24 bosons on Haldane's sphere at 2l = 9 with Coulomb repulsion

N = 24 bosons share the 10 orbitals of one Landau level on a sphere, a finite shell with l = 9/2. That is one flux quantum below the value 2l = (1/2) N − 2 of the Read–Rezayi ν = 2 state. With n_m the number of pairs of angular momentum 2l − m (m even), and Haldane's pseudopotentials V_m as coefficients,
H = 0.9762 n₀ + 0.3867 n₂ + 0.2999 n₄ + 0.2654 n₆ + 0.2508 n₈.
These are the rounded values for 1/r (in units of e²/εℓ) in the n = 0 Landau level, with r the chord in magnetic lengths ℓ and radius √(9/2). There is no neutralizing background. Bound the ground-state energy E.

Bounds are rounded outwards (lower ones down, upper ones up), and the certificate's constant down. Gaps come from the printed numbers.

The 5 numbers n_m ≥ 0 sum to 276. Spread evenly over the pair states they give 151.84, the mean energy of all 3.9×10⁷ states. The occupations 3 0 0 12 0 0 0 0 9 0 of the L_z orbitals give E ≤ 130.53. An unrestricted condensate (90 ms) gives E ≤ 132.57. The best vector in 610,358 occupation states (60 s) gives E ≤ 125.12. Gaps to the best upper bound are given as shares of the 26.72 gained below that mean.

Minimizing ⟨H⟩ over mean n_m, under conditions that every state obeys, bounds E from below. The rank-k density multipole has the square G_k = 24 + 2 Σ R_k(m) n_m ≥ 0, where the 6j symbol in R_k(m) = 10(−1)^m{9/2 9/2 9−m; 9/2 9/2 k} makes it a polynomial in x = (9 − m)(10 − m)/49.5 − 1: R₁ = x, R₂ = (99 x² + 2 x − 33)/64.
With G₁ alone, the minimum 98.75 has n₂ ≈ 184.15 and n₄ ≈ 91.85, where R₁ ≈ 0.131, −0.394 and G₁ = 0. Dually, with rounded multipliers, every V_m ≥ 0.3649 + 0.1653 R₁, and Σ R_k n_m ≥ −12, so E ≥ 276·0.3649 − 12·0.1653 ≥ 98.72.
With G₁ and G₂ alone, the minimum 117.13 has n₀ ≈ 32.57, n₂ ≈ 178.71 and n₈ = 712/11, where R₂ ≈ 0.545, −0.485, 0.879 and G₁ = G₂ = 0. Dually, again with rounded multipliers, every V_m ≥ 0.4558 + 0.4581 R₁ + 0.2668 R₂, so E ≥ 276·0.4558 − 12·0.7249 ≥ 117.10.
With G₁, …, G₃ alone, the minimum 123.15 has n₀ ≈ 46.56, n₂ ≈ 137.30, n₄ = 60/13 and n₆ ≈ 87.52, where R₃ ≈ 0.294, −0.261, 0.451, 0.092 and G₁ = G₂ = G₃ = 0.
Each row gives the bound, and the multipole that its minimum violates most, both from unrounded n_m.
conditions | E ≥ | gap | worst multipole | time
G_k, k ≤ 1 | 98.75 | 99% | G₂ = −207 | <1 ms
G_k, k ≤ 2 | 117.13 | 30% | G₃ = −148 | <1 ms
G_k, k ≤ 3 | 123.15 | 7.4% | all ≥ 0 | <1 ms
Onsager's choice, subtracting the potential's own multipole expansion, gives 119.70 (gap 20%).

A rounded certificate for the full linear program subtracts
0.2034 G₁ + 0.1205 G₂ + 0.0557 G₃
from H, leaving the constant −9.11040 and pair energies ≥ 0.47919. So E ≥ 276·0.47919 − 9.11040 ≥ 123.14. The best trial state's excess of 1.98 over that sits, by unrounded values, in G₃ (57%), G₂ (28%) and n₈ (14%), with the other 1% in smaller terms. The unrounded certificate, which isn't printed, proves the stronger 123.15.

In all, 123.15 ≤ E ≤ 125.12, with the lower bound from the unrounded certificate.

The mean n_m at each optimum, and the structure factor from all the unrounded n_m (uncertified):
m | x | spread evenly | linear program | best trial
0 | 0.82 | 95.35 | 46.56 | 51.13
2 | 0.13 | 75.27 | 137.30 | 119.80
4 | −0.39 | 55.20 | 4.62 | 32.06
6 | −0.76 | 35.13 | 87.52 | 64.98
8 | −0.96 | 15.05 | 0 | 8.03
G_k/24 for k = 1, …, 9, linear program: 0, 0, 0, 1.48, 9.31, 3.02, 0.48, 4.90, 3.18.
Best trial: 0.00, 0.19, 0.84, 2.27, 6.68, 3.33, 1.90, 4.19, 3.27.

Adding ⟨H⟩ ≤ 125.12 and extremizing each quantity proves that every ground state has 46.56 ≤ ⟨n₀⟩ ≤ 51.77, 106.50 ≤ ⟨n₂⟩ ≤ 138.30, 28.74 ≤ ⟨G₅⟩ ≤ 229.15 and G₁ ≤ 9.64. As L(L + 1) = 24.75 G₁, its angular momentum is L ≤ 14, out of a possible 108.